Choosing N-representability conditions beyond P, Q and G: 4 electrons in 6 orbitals of the anion [CH2-]C=O

The anion C₂H₃O⁻ (SMILES [CH2-]C=O, with its heavy atoms numbered from the left). Bond lengths in Å: C1–C2 1.35; C2–O 1.26; C1–H4 1.08. We keep 4 electrons in 6 localized RHF/cc-pVDZ orbitals, and freeze the other 20. Filled in the mean field: 1 = σ(C1–H4), 2 = π(C1–C2). Empty: 3 = π*(C1–C2–O), 4 = σ*(C1–H4), 5 = outer p(C1), 6 = outer σ(C1–H4). Outer orbitals lie beyond the valence shells.

H = Σ h_pq E_pq + ½ Σ (pq|rs)(E_pq E_rs − δ_qr E_ps), where E_pq = a_p†a_q + b_p†b_q, and a and b annihilate up and down electrons. Our bounds are for this finite model, defined by these rounded integrals, with h_pq = h_qp, (pq|rs) = (qp|rs) = (rs|pq) and all others zero. Repulsion integrals under 10 were replaced by their mean field. All energies are in millihartree.
h11 = −1890, h22 = −1350, h33 = −798, h44 = −1020, h55 = −609, h66 = −580, h14 = −150, h16 = 242, h23 = −214, h25 = 236, h35 = 108, h46 = 88
(11|11) = 684, (11|22) = 401, (11|33) = 323, (11|44) = 634, (11|55) = 418, (11|66) = 515, (22|22) = 457, (22|33) = 408, (22|44) = 411, (22|55) = 421, (22|66) = 367, (33|33) = 496, (33|44) = 333, (33|55) = 347, (33|66) = 301, (44|44) = 641, (44|55) = 432, (44|66) = 482, (55|55) = 436, (55|66) = 369, (66|66) = 435
(12|12) = 25, (13|13) = 14, (14|14) = 151, (15|15) = 14, (16|16) = 94, (23|23) = 98, (24|24) = 17, (25|25) = 75, (26|26) = 33, (34|34) = 11, (35|35) = 47, (45|45) = 21, (46|46) = 34, (56|56) = 23
(11|16) = −160, (11|23) = 94, (11|25) = −73, (11|35) = −63, (11|46) = 10, (22|14) = 83, (22|16) = −32, (22|23) = 43, (22|25) = −89, (22|35) = −53, (22|46) = 13, (33|14) = 63, (33|16) = −23, (33|23) = −53, (33|25) = −83, (33|46) = 11, (44|16) = −131, (44|23) = 96, (44|25) = −92, (44|35) = −76, (55|14) = 80, (55|16) = −40, (55|23) = 81, (55|25) = −87, (55|35) = −71, (66|16) = −91, (66|23) = 65, (66|25) = −41, (66|35) = −37, (66|46) = 16
(12|13) = 18, (12|24) = 17, (12|26) = 18, (12|34) = 14, (12|45) = −19, (12|56) = 13, (13|24) = 12, (13|26) = 12, (13|34) = 11, (13|45) = −14, (14|23) = 31, (14|25) = −55, (14|35) = −40, (14|46) = −32, (15|24) = −10, (16|23) = −20, (16|25) = 23, (16|35) = 19, (23|25) = −26, (23|35) = −53, (24|26) = 10, (24|34) = 13, (24|45) = −14, (25|35) = 44, (26|36) = 13, (26|56) = 20, (34|45) = −12

How cheaply can we bound the energy E of the lowest singlet to within 1? The variational 2-RDM (two-electron reduced density matrix) lower bound, or bootstrap, is a semidefinite program. Its unknowns are the one- and two-body moments (expectation values), and it minimizes ⟨H⟩ under conditions that the true state meets. The moments that it finds, the minimizer, need not be those of any state. They can be taken real, and averaged over spin rotations and the changes of orbitals' signs that leave H unchanged. We start with the sum rules ⟨N⟩ = 4, ⟨E_pq N⟩ = 4⟨E_pq⟩ and ⟨S²⟩ = 0, and with ⟨O†O⟩ ≥ 0 for every O that removes two electrons (the P condition), adds two (Q) or moves one (G). At each step we try further conditions, going on to larger ones, up to a limit, if none gains much. We shortlist them by their results, and from that list keep the cheapest that meets the target, or else the cheapest that gains at least two thirds as much as the best.

For orbital 1, say, α1 = a1†a1, β1 = b1†b1, α1′ = 1 − α1, n1 = E11, m1 = 2 − n1, S1 is its spin, and s1 and d1 project on single and double occupation. A configuration lists the number of electrons in each orbital. The upper bound comes from a truncated configuration-interaction (CI) trial state, here CISD (up to two electrons moved from 220000), at −3825.67. Its main configurations, with their weights rounded down, are 220000 97.2%, 202000 1.1%, 020200 0.64%, 110110 0.22%, 020002 0.15%, 200020 0.14%. We build several such states with the help of full CI, which is affordable here, and pick one with a small error. Full CI also guides the search, by showing how much is left to gain. Numbers are computed in floating point unless they are called proved. Proved bounds are rounded outwards. Unproved energies and gains can be off by 1 in their last digit, as we round them so that they add up. Working uses the printed numbers, an expectation value given without working uses the unrounded moments, and a 0 may be a small number rounded.

Step 1. P, Q and G give −3828.97, which leaves a gap of 3.30. We show a few of the moments, rounded, in units of 10⁻⁵. We mostly pick ones that differ a lot from the trial state's, or that a test below depends on.
moment | meaning | trial state | minimizer
d6 | outer σ(C1–H4) doubly occupied | 178 | 266
m1m2 | holes in σ(C1–H4) times holes in π(C1–C2) | 482 | 1500
m1n4 | holes in σ(C1–H4) times electrons in σ*(C1–H4) | 2920 | 3453
m1n6 | holes in σ(C1–H4) times electrons in outer σ(C1–H4) | 772 | 1103
m2n4 | holes in π(C1–C2) times electrons in σ*(C1–H4) | 375 | 992
S1·S6 | spin correlation of σ(C1–H4) and outer σ(C1–H4) | −90 | −109
E41² | a pair from σ(C1–H4) to σ*(C1–H4) | −15805 | −17283
Against the trial state, the minimizer changes the terms of H that move no electrons by +5.3. Among the others, it saves most on moving a pair from σ(C1–H4) to σ*(C1–H4) (−2.2), then a pair from π(C1–C2) to π*(C1–C2–O) (−1.5), then a pair from σ(C1–H4) to outer σ(C1–H4) (−1.1).
With K = n3 + n4 + n5 + n6 electrons excited, ⟨K(K − 1)⟩/⟨K⟩ would be 1 for double excitations alone. It is 0.99 in the trial state and 1.32 in the minimizer, whose excitations come in larger bunches.

To find the numbered tests, we scan thousands of simple inequalities at the minimizer, and pick a few that it breaks, favouring short ones with a large estimated gain.

(1) X = α1′ + β1′ − α4 − β6 takes integer values, so X(X − 1) ≥ 0.
⟨½X(X − 1)⟩ = ⟨α4 + β6 + α1′β1′ − α1′α4 − β1′α4 − α1′β6 − β1′β6 + α4β6⟩ = 925 + 315 + 974 − 924 − 803 − 239 − 312 + 27 = −37, which is impossible. The trial state gives 42. Mixing in 37/79 ≈ 47% of the trial state would repair it, so alone it can close at most that much of the gap.

(2) W = 2 S1·S6 + S2·S6 vanishes unless outer σ(C1–H4) has an unpaired electron. If only orbital 1 has one too, W ≥ −3/2, and if only 2 has, W ≥ −¾. If both have, W is ¾ in the quartet and −¾ ± ½√3 in the doublets. So, rounding down, W ≥ −(13/8) s6.
⟨(13/8) s6 + 2 S1·S6 + S2·S6⟩ = (13/8)(99) + 2(−109) + (−61) ≈ −118, which is impossible. The trial state gives 28.8.

(3) The spin of outer σ(C1–H4) can't pair fully with σ(C1–H4) and π(C1–C2) at once. They have spin j ≤ 1, and its product with a spin ½ is at least −(j + 1)/2. So S6·(S1 + S2) ≥ −s6.
⟨s6 + S1·S6 + S2·S6⟩ = 99 + (−109) + (−61) = −71, which is impossible. The trial state gives 25.4.

Erdahl's T1 condition is ⟨O†O + OO†⟩ ≥ 0 for any sum O of products of three annihilators. The three-body terms cancel. T2 is like T1, but for products of a creator followed by two annihilators. Braces limit O to some orbitals. Three sets in braces give the orbitals for each of O's three factors. Doublet or quartet limits O to that spin. We can ask that a few orbitals have a positive reduced density matrix, with only the electron numbers and spins that the other orbitals can complete. Its higher moments are new unknowns, shared with any other condition on those orbitals.
A condition's cost is its number of Lagrange multipliers: one for an equation or inequality, and r(r + 1)/2 for each spin block with r rows, which makes 2034 for P, Q and G. Its least eigenvalue is that of its matrix at the current minimizer, in the moments' units, with a row for each distinct product of operators. Its gain is the rise in the bound when we add it and solve again. A density matrix has a row for each allowed state. Higher moments are chosen to make the least eigenvalue as large as possible, even where kept conditions share them.
To search for good orbitals for a type of condition, we estimate the gains of many choices, solve with up to three of the most promising, and list the best. Other candidates may just take the orbitals of a numbered test. In all we solve with 15 conditions, and list 8.
condition | cost | least eigenvalue | gain
(1) alone | 1 | – | 0.07
T1 on {1}{4,6}{4,6} | 11 | −37 | 0.04
quartet T1 on {1,2,3,4,5} | 55 | 55 | 0.00
(1) for every choice of orbitals | 60 | – | 0.07
(3) for every choice of orbitals | 60 | – | 0.13
density matrix of {1,2,6} | 91 | −8.9 | 0.49
T2 on {6}†{1,2}{3,5,6} | 99 | −47 | 0.30
quartet T2 on {1,2,3,6}†{1,4,6}{3,4,6} | 300 | −59 | 0.43
We keep the density matrix of {1,2,6}, and the gap falls to 2.81.

Step 2.
moment | meaning | trial state | minimizer
m1m2 | holes in σ(C1–H4) times holes in π(C1–C2) | 482 | 1418
m1n4 | holes in σ(C1–H4) times electrons in σ*(C1–H4) | 2920 | 3410
S1·S5 | spin correlation of σ(C1–H4) and outer p(C1) | 47 | 103
E41² | a pair from σ(C1–H4) to σ*(C1–H4) | −15805 | −17153
E21E43 | electrons from σ(C1–H4) to π(C1–C2) and from π*(C1–C2–O) to σ*(C1–H4) | −1289 | −1815
⟨K(K − 1)⟩/⟨K⟩ is 1.29, against 0.99 in the trial state.

(4) The spin of σ(C1–H4) can couple to outer p(C1) only while that holds one electron, and S1·S5 is −¾ in a singlet and ¼ in a triplet. So S1·S5 ≤ ¼ s5.
⟨¼ s5 − S1·S5⟩ = ¼(332) − 103 = −20, which is impossible. The trial state gives 41. So alone it can close at most 20/61 ≈ 33% of the gap.

(5) X = α1′ + β1′ − α4 − β4 − α6 takes integer values, so X(X − 1) ≥ 0.
⟨½X(X − 1)⟩ = ⟨α4 + β4 + α6 + α1′β1′ − α1′α4 − β1′α4 − α1′β4 − β1′β4 − α1′α6 − β1′α6 + α4β4 + α4α6 + β4α6⟩ = −18, which is impossible. The trial state gives 55.

(6) This tests the amplitude for moving two electrons from σ(C1–H4) and π*(C1–C2–O) to π(C1–C2) and σ*(C1–H4) with the T2 operators u = b4†a1a4, v = b3†a1a3 and w = b3†a2a4, writing (u,v) for ⟨u†v + vu†⟩.
(u,u) = ⟨α1α4β4′ + α1′α4′β4⟩ = ⟨α4 − α1′α4 + α1′β4 − α4β4⟩ = 912 − 910 + 794 − 753 = 43
(v,v) = ⟨α1α3β3′ + α1′α3′β3⟩ = ⟨α3 − α1′α3 + α1′β3 − α3β3⟩ = 1496 − 190 + 188 − 1345 = 149
(w,w) = ⟨α2β3′α4 + α2′β3α4′⟩ = ⟨α4 + α2′β3 − α2′α4 − β3α4⟩ = 912 + 1404 − 211 − 163 = 1942
(u,v) = ⟨−a3†b4†b3a4⟩ = −30
(u,w) = ⟨−a2†b4†b3a1⟩ = 403
(v,w) = ⟨a2†a4†a3a1⟩ = −505
For O = 6u − 3v − 2w, (O,O) = 36(43) + 9(149) + 4(1942) − 36(−30) − 24(403) + 12(−505) = −3995, which is impossible. The trial state gives 1597. So alone it can close at most 3995/5592 ≈ 71% of the gap.

We solve with 16 conditions, and list 11.
condition | cost | least eigenvalue | gain
(4) alone | 1 | – | 0.00
(6) alone | 1 | – | 0.10
(6) with any coefficients | 6 | −84 | 0.11
density matrix of {1,5} | 15 | −10 | 0.00
(5) for every choice of orbitals | 60 | – | 0.01
density matrix of {1,4,6} | 91 | −5.4 | 0.18
quartet T1 | 210 | 11 | 0.00
T1 on {1,4,5,6} | 220 | −44 | 0.13
T2 on {2,3,5}†{1,4}{1,6} | 276 | −117 | 0.36
quartet T2 on {2,3,4,6}†{1,3,4}{2,3,4} | 300 | −121 | 0.36
quartet T2 on {1,2,3,6}†{1,4,6}{3,4,6} | 300 | −50 | 0.26
We keep T2 on {2,3,5}†{1,4}{1,6}, and the gap falls to 2.45.

Step 3. The unit is now 10⁻⁴.
moment | meaning | trial state | minimizer
m1m2 | holes in σ(C1–H4) times holes in π(C1–C2) | 48 | 133
m1n3 | holes in σ(C1–H4) times electrons in π*(C1–C2–O) | 22 | 78
m1n4 | holes in σ(C1–H4) times electrons in σ*(C1–H4) | 292 | 332
E41² | a pair from σ(C1–H4) to σ*(C1–H4) | −1580 | −1680
E64² | a pair from σ*(C1–H4) to outer σ(C1–H4) | 66 | 77
⟨K(K − 1)⟩/⟨K⟩ is 1.27, against 0.99 in the trial state.

(7) This tests the amplitude for moving a pair from σ*(C1–H4) to outer σ(C1–H4) with the T2 operators u = b6†a1a4, v = b4†a1a6, w = b2†a1a2 and x = b3†a2a4.
(u,u) = ⟨α1α4β6′ + α1′α4′β6⟩ = ⟨α4 − α1′α4 + α1′β6 − α4β6⟩ = 18
(v,v) = ⟨α1β4′α6 + α1′β4α6′⟩ = ⟨α6 + α1′β4 − α1′α6 − β4α6⟩ = 76
(w,w) = ⟨α1α2β2′ + α1′α2′β2⟩ = ⟨β2′ + α1′α2′ − α1′β2′ − α2′β2′⟩ = 18
(x,x) = ⟨α2β3′α4 + α2′β3α4′⟩ = ⟨α4 + α2′β3 − α2′α4 − β3α4⟩ = 193
(u,v) = ⟨−a6†b6†b4a4⟩ = −39
(u,w) = ⟨−a2†b6†b2a4⟩ = −3
(u,x) = ⟨−a2†b6†b3a1⟩ = 9
(v,w) = ⟨−a6†b2†b4a2⟩ = −3
(v,x) = 0
(w,x) = ⟨a4†b2†b3a1⟩ = 16
For O = 14u + 7v + 4w − x, (O,O) = 196(18) + 49(76) + 16(18) + 193 + 196(−39) + 112(−3) − 28(9) + 56(−3) − 14(0) − 8(16) = −795, which is impossible. The trial state gives 300. So alone it can close at most 795/1095 ≈ 73% of the gap.

T2′ extends T2 by letting each of its two squares add its own single annihilators, on any of the same orbitals, to O.
We solve with 32 conditions, and list 12. From a long list like this one we also drop some at random, but never the best of all.
condition | cost | least eigenvalue | gain
(7) alone | 1 | – | 0.04
(7) with any coefficients | 10 | −2.9 | 0.05
T1 on {4}{1,5,6}{1,4,5,6} | 84 | −4.3 | 0.06
density matrix of {2,4,6} | 91 | −0.49 | 0.26
quartet T1 | 210 | 3.1 | 0.00
T2 on {1,4,6}†{1,4}{4,6} | 276 | −2.1 | 0.07
quartet T2 on {2,3,4,6}†{1,3,4}{2,3,4} | 300 | −5.2 | 0.14
T2′ on {1,4,6} | 606 | −3.6 | 0.10
T2′ on {3,4,6}†{1,2}{4,6} | 673 | −4.3 | 0.24
T1 on {1,2,3,4,6} | 875 | −9.8 | 0.19
density matrices of {1,2,4,6} and {1,4,5,6} | 1014 | −0.70 | 0.87
T2 on {3,4,6}†{1,2}{1,3,4,5,6} | 2031 | −8.8 | 0.52
We keep the density matrices of {1,2,4,6} and {1,4,5,6}, and the gap falls to 1.58.

Step 4.
moment | meaning | trial state | minimizer
d3 | π*(C1–C2–O) doubly occupied | 117 | 133
d4 | σ*(C1–H4) doubly occupied | 65 | 71
m2 | holes in π(C1–C2) | 332 | 370
n3 | electrons in π*(C1–C2–O) | 262 | 296
E32² | a pair from π(C1–C2) to π*(C1–C2–O) | −2127 | −2267
Against the trial state, the minimizer changes the terms of H that move no electrons by +3.84. Among the others, it saves most on moving a pair from π(C1–C2) to π*(C1–C2–O) (−1.37), then a pair from σ(C1–H4) to σ*(C1–H4) (−1.18), then a pair from π(C1–C2) to outer p(C1) (−0.48).

(8) This tests the amplitude for moving two electrons from σ(C1–H4) and π*(C1–C2–O) to π(C1–C2) and σ*(C1–H4) with the T2 operators u = b4†a1a4, v = b3†a1a3, w = b3†a2a4 and x = b2†a1a2.
(u,u) = ⟨α1α4β4′ + α1′α4′β4⟩ = ⟨α4 − α1′α4 + α1′β4 − α4β4⟩ = 89 − 87 + 73 − 71 = 4
(v,v) = ⟨α1α3β3′ + α1′α3′β3⟩ = ⟨α3 − α1′α3 + α1′β3 − α3β3⟩ = 148 − 14 + 13 − 133 = 14
(w,w) = ⟨α2β3′α4 + α2′β3α4′⟩ = ⟨α4 + α2′β3 − α2′α4 − β3α4⟩ = 89 + 137 − 14 − 10 = 202
(x,x) = ⟨α1α2β2′ + α1′α2′β2⟩ = ⟨β2′ + α1′α2′ − α1′β2′ − α2′β2′⟩ = 185 + 20 − 25 − 157 = 23
(u,v) = ⟨−a3†b4†b3a4⟩ = −4
(u,w) = ⟨−a2†b4†b3a1⟩ = 31
(u,x) = ⟨−a2†b4†b2a4⟩ = 3
(v,w) = ⟨a2†a4†a3a1⟩ = −45
(v,x) = ⟨−a2†b3†b2a3⟩ = −9
(w,x) = ⟨a4†b2†b3a1⟩ = 14
For O = 11u − 7v − 3w − 2x, (O,O) = 121(4) + 49(14) + 9(202) + 4(23) − 154(−4) − 66(31) − 44(3) + 42(−45) + 28(−9) + 12(14) = −456, which is impossible. The trial state gives 237.

We solve with 10 conditions, and list 6.
condition | cost | least eigenvalue | gain
(8) with any coefficients | 10 | −2.8 | 0.06
T1 on {2,3,5,6} | 220 | −1.8 | 0.02
density matrix of {1,2,3,5} | 507 | −0.28 | 0.28
density matrix of {1,2,3,4} | 507 | −0.49 | 0.26
T1 on {1,4,6}{1,2,4,5,6}{2,3,4,5,6} | 1960 | −11 | 0.21
T2 on {3,4,6}†{1,2}{1,3,4,5,6} | 2031 | −5.3 | 0.15
We keep the density matrix of {1,2,3,5}, and the gap falls to 1.30.

Step 5. The unit is now 10⁻⁵.
moment | meaning | trial state | minimizer
d4 | σ*(C1–H4) doubly occupied | 649 | 705
m2 | holes in π(C1–C2) | 3318 | 3697
n3 | electrons in π*(C1–C2–O) | 2624 | 2929
E32² | a pair from π(C1–C2) to π*(C1–C2–O) | −21267 | −22503
E21E43 | electrons from σ(C1–H4) to π(C1–C2) and from π*(C1–C2–O) to σ*(C1–H4) | −1289 | −1518

(9) This tests the amplitude for moving two electrons from σ(C1–H4) and π*(C1–C2–O) to π(C1–C2) and σ*(C1–H4) with the T2 operators u = b4†a1a4, v = b5†a1a5, w = b3†a2a4 and x = b4†a1a6.
(u,u) = ⟨α1α4β4′ + α1′α4′β4⟩ = ⟨α4 − α1′α4 + α1′β4 − α4β4⟩ = 50
(v,v) = ⟨α1α5β5′ + α1′α5′β5⟩ = ⟨α5 − α1′α5 + α1′β5 − α5β5⟩ = 217
(w,w) = ⟨α2β3′α4 + α2′β3α4′⟩ = ⟨α4 + α2′β3 − α2′α4 − β3α4⟩ = 2044
(x,x) = ⟨α1β4′α6 + α1′β4α6′⟩ = ⟨α6 + α1′β4 − α1′α6 − β4α6⟩ = 747
(u,v) = ⟨−a4†b5†b4a5⟩ = −43
(u,w) = ⟨−a2†b4†b3a1⟩ = 300
(u,x) = ⟨a6†a4 − a6†a4α1′ − a6†a4β4⟩ = 55
(v,w) = 0
(v,x) = ⟨−a6†b5†b4a5⟩ = 11
(w,x) = 0
For O = 14u + 3v − 2w − x, (O,O) = 196(50) + 9(217) + 4(2044) + 747 + 84(−43) − 56(300) − 28(55) − 12(0) − 6(11) + 4(0) = −1342, which is impossible. The trial state gives 738. So alone it can close at most 1342/2080 ≈ 65% of the gap.

We solve with 14 conditions, and list 9.
condition | cost | least eigenvalue | gain
(9) alone | 1 | – | 0.01
(9) with any coefficients | 10 | −6.6 | 0.01
density matrix of {1,2,3,4} | 507 | −1.4 | 0.15
T1 on {1,2,3,4,5} | 875 | −23 | 0.03
quartet T2 on {1,2,3,4,5,6}†{1,3,4,6}{2,3,4,6} | 1830 | −32 | 0.18
all of T1 | 2695 | −58 | 0.18
quartet T2 | 4095 | −48 | 0.33
T2′ on {1,3,4,6}†{1,2,3}{1,2,4,6} | 4761 | −35 | 0.14
T2′ on {1,2,3,4,6} | 10455 | −43 | 0.19
We keep quartet T2, and the gap falls to 0.97.

These five additions cost 5983, and meet the target. Leaving out each addition in turn would lose 0.00, 0.00, 0.03, 0.00 and 0.33. For comparison, P, Q and G would leave 2.26 with all of T1 at a cost of 2695, or 0.75 with all of T2′ at a cost of 30201.

For the conditions that we kept, the Lagrange multipliers write H as a constant plus terms with nonnegative expectation values (a sum-of-squares certificate, too long to print). Rounding them and the trial state, checking in exact arithmetic and rounding the result outwards proves −3826.64 ≤ E ≤ −3825.66.
Evaluating the certificate in the trial state shows where the remaining gap is, rounded so as to add up: 0.09 in P, 0.03 in Q, 0.56 in G, 0.08 in the density matrices of {1,2,4,6} and {1,4,5,6}, 0.05 in the density matrix of {1,2,3,5} and 0.16 in quartet T2. The other conditions have under 0.01 each. Full CI gives −3826.39, so 0.72 of the gap is the trial state's own error.